Contact forces on a line: energy bounds for AAB, AAC and AABC with masses 3 : 6 : 1

Particles on a continuous line, at zero total momentum, have H = Σpᵢ²/2mᵢ − Σgᵢⱼ δ(xᵢ − xⱼ), with ħ = 1, masses m_A = 3, m_B = 6 and m_C = 1, and couplings g_AA = 2, g_AB = 1, g_AC = 2 and g_BC = 4. Like particles are bosons. Bound the bottom E of the spectrum of AAB, AAC and AABC, and test its stability.

Bounds given as decimals are rounded outwards (lower ones down, upper ones up), and decimal values of ε down. Percentages come from the printed numbers.

Pairs. If the kinetic energy is shared out as Σaᵢⱼpᵢⱼ², with pᵢⱼ conjugate to xᵢ − xⱼ, each attractive pair contributes at least −g²/4a. With μ the reduced mass, the naive a = 1/[2μ(N − 1)], for N particles, drops the pairs' overall motion, and Hall and Post's a = (mᵢ + mⱼ)/(2μΣm) does not. Their optimized version also mixes spectators' momenta into each pᵢⱼ (particles are numbered alphabetically). Percentages are gaps to the best upper bound, relative to its size.
For AAB, the attractive pairs AA and AB get a = (1/6, 1/8) and E ≥ −6 + 2 × (−2) = −10 (55%), or a = (1/6, 3/16) and E ≥ −6 + 2 × (−4/3) = −26/3 (34%). With p₁₂ = (p₁ − p₂)/2 and p₁₃ = (p₁ − p₃)/2 + (1/26)p₂, the shares can be a = (0.27333, 0.14083), rounded down, and E ≥ −7.209 (12%).
For AAC, the attractive pairs AA and AC get a = (1/6, 1/3) and E ≥ −6 + 2 × (−3) = −12 (52%), or a = (2/7, 8/21) and E ≥ −7/2 + 2 × (−21/8) = −35/4 (11%). Optimizing gained nothing, once the mixing was rounded to simple fractions.
For AABC, the attractive pairs AA, AB, AC and BC get a = (1/9, 1/12, 2/9, 7/36) and E ≥ −9 + 2 × (−3) + 2 × (−9/2) − 144/7 = −312/7 (90%), or a = (2/13, 9/52, 8/39, 49/156) and E ≥ −13/2 + 2 × (−13/9) + 2 × (−39/8) − 624/49 ≥ −31.88 (36%). With p₁₂ = (p₁ − p₂)/2, p₁₃ = (p₁ − p₃)/2 − (1/15)p₂ − (1/5)p₄, p₁₄ = (p₁ − p₄)/2 + (3/23)p₂ + (1/23)p₃ and p₃₄ = (p₃ − p₄)/2 + (4/17)(p₁ + p₂), the shares can be a = (0.2041, 0.09874, 0.2409, 0.4232), rounded down, and E ≥ −27.72 (18%).

Orderings. Cut space into the orderings of the particles, and split each contact's g into shares y and y′ for the two orderings that meet there. In one ordering, give the particles numbers u that step up by y from left to right. Completing the squares |∂ᵢΨ + 2mᵢuᵢΨ|², with Σmu shifted to 0, absorbs those shares and leaves the energy ε = −2[Σmu² − (Σmu)²/Σm], so E ≥ min ε. One choice is y = g/2. Another is Barta's, 2mᵢuᵢ = −∂ᵢ ln ψ for ψ = exp(−Σκᵢⱼ|xᵢ − xⱼ|) with κ = μg, and then ε is ψ's local energy. Mirror images are counted together.
For AAB, κ = 3 (AA) and 2 (AB).
ordering | ε for y = g/2 | 2mu from ψ | its ε
AAB | −9 | −5, 1, 4 | −17/3
ABA | −3 | −5, 0, 5 | −25/3
Halving is limited by AAB, where u = (0, 1, 3/2) and E ≥ −2[33/2 − 12²/12] = −9 (39%). Barta's choice is limited by ABA, and gives E ≥ −25/3 (29%).
For AAC, κ = 3 (AA) and 3/2 (AC).
ordering | ε for y = g/2 | 2mu from ψ | its ε
AAC | −48/7 | −9/2, 3/2, 3 | −33/4
ACA | −12 | −9/2, 0, 9/2 | −27/4
Halving is limited by ACA, where u = (0, 1, 2) and E ≥ −2[13 − 7²/7] = −12 (52%). Barta's choice is limited by AAC, and gives E ≥ −33/4 (4.7%).
For AABC, κ = 3 (AA), 2 (AB), 3/2 (AC) and 24/7 (BC).
ordering | ε for y = g/2 | 2mu from ψ | its ε
AABC | −267/13 | −13/2, −1/2, 4/7, 45/7 | −2333/84
AACB | −996/13 | −13/2, −1/2, −3/7, 52/7 | −989/84
ABAC | −93/13 | −13/2, −24/7, 7/2, 45/7 | −2581/84
ABCA | −645/13 | −13/2, −24/7, 24/7, 13/2 | −1759/84
ACAB | −345/13 | −13/2, −24/7, 5/2, 52/7 | −1559/84
BAAC | −213/13 | −52/7, −5/2, 7/2, 45/7 | −2381/84
Halving is limited by AACB, where u = (0, 1, 2, 4) and E ≥ −2[103 − 29²/13] = −996/13 (227%). Barta's choice is limited by ABAC, and gives E ≥ −2581/84 (31%).

Best shares. Maximizing min ε, with y + y′ ≥ g at each contact, is a convex problem, whose solution is rounded here. The last column compares its multipliers with the orderings' probabilities in the best one-term trial state, each rounded so that they add up to 1. For AAB:
ordering | y | ε | probability
AAB | 1, 0.264 | −6.503 | 0.658 / 0.695
ABA | 0.736, 0.736 | −6.501 | 0.342 / 0.305
So E ≥ −6.503, and with six decimals in y, E ≥ −6.502 (0.57%, 0.05 s).
For AAC:
ordering | y | ε | probability
AAC | 1, 1.189 | −7.891 | 0.771 / 0.760
ACA | 0.811, 0.811 | −7.893 | 0.229 / 0.240
So E ≥ −7.893, and with six decimals in y, E ≥ −7.8910 (0.10%, <0.01 s).
For AABC:
ordering | y | ε | probability
AABC | 1, 0.27, 2.67 | −23.79 | 0.242 / 0.230
AACB | 1, 0.02, 1.33 | −23.84 | 0.119 / 0.154
ABAC | 0.74, 0.73, 2.34 | −23.92 | 0.209 / 0.187
ABCA | 0.69, 2, −0.34 | −23.69 | 0.154 / 0.157
ACAB | −0.18, 1.98, 0.31 | −23.75 | 0.112 / 0.124
BAAC | 0.26, 1, 2.18 | −23.76 | 0.164 / 0.148
So E ≥ −23.92, and with six decimals in y, E ≥ −23.80 (1.6%, 0.03 s).

Upper bounds. The state exp(−Σ c × gap between neighbours) is continuous if each rate c depends only on the two groups that the gap separates, and an ordering then has weight Π1/c, as does its mirror image.
For AAB, ψ has c = 5 (A|AB) and 4 (B|AA), and the weighted mean of its ε gives E ≤ −45/7. Rates (4.9, 4.3) give −6.453, and a sum of six such terms gives −6.465 (0.4 s).
For AAC, ψ has c = 9/2 (A|AC) and 3 (C|AA), and the weighted mean of its ε gives E ≤ −63/8. Rates (4.6, 2.9) give −7.8795, and a sum of six such terms gives −7.8828 (0.1 s).
For AABC, ψ has c = 13/2 (A|ABC), 52/7 (B|AAC), 45/7 (C|AAB), 7 (AA|BC) and 139/14 (AB|AC), and the weighted mean of its ε gives E ≤ −22.92. Rates (6.9, 8.7, 5.8, 8.1, 10) give −23.33, and a sum of six such terms gives −23.43 (1.6 s).

Result. The same method bounds the fragments, whose energies are the break-up thresholds. For AAB, −6.502 ≤ E ≤ −6.465. The thresholds obey E(AA) ≥ −3 and E(AB) ≥ −1, so AAB is stable by at least 3.4. For AAC, −7.8910 ≤ E ≤ −7.8828. The thresholds obey E(AA) ≥ −3 and E(AC) ≥ −3/2, so AAC is stable by at least 4.8. For AABC, −23.80 ≤ E ≤ −23.43. The thresholds obey E(ABC) ≥ −12.05, E(BC) + E(AA) ≥ −9.86, E(AAC) ≥ −7.90 and E(AAB) ≥ −6.51, and the rest are no lower than the last, so AABC is stable by at least 11.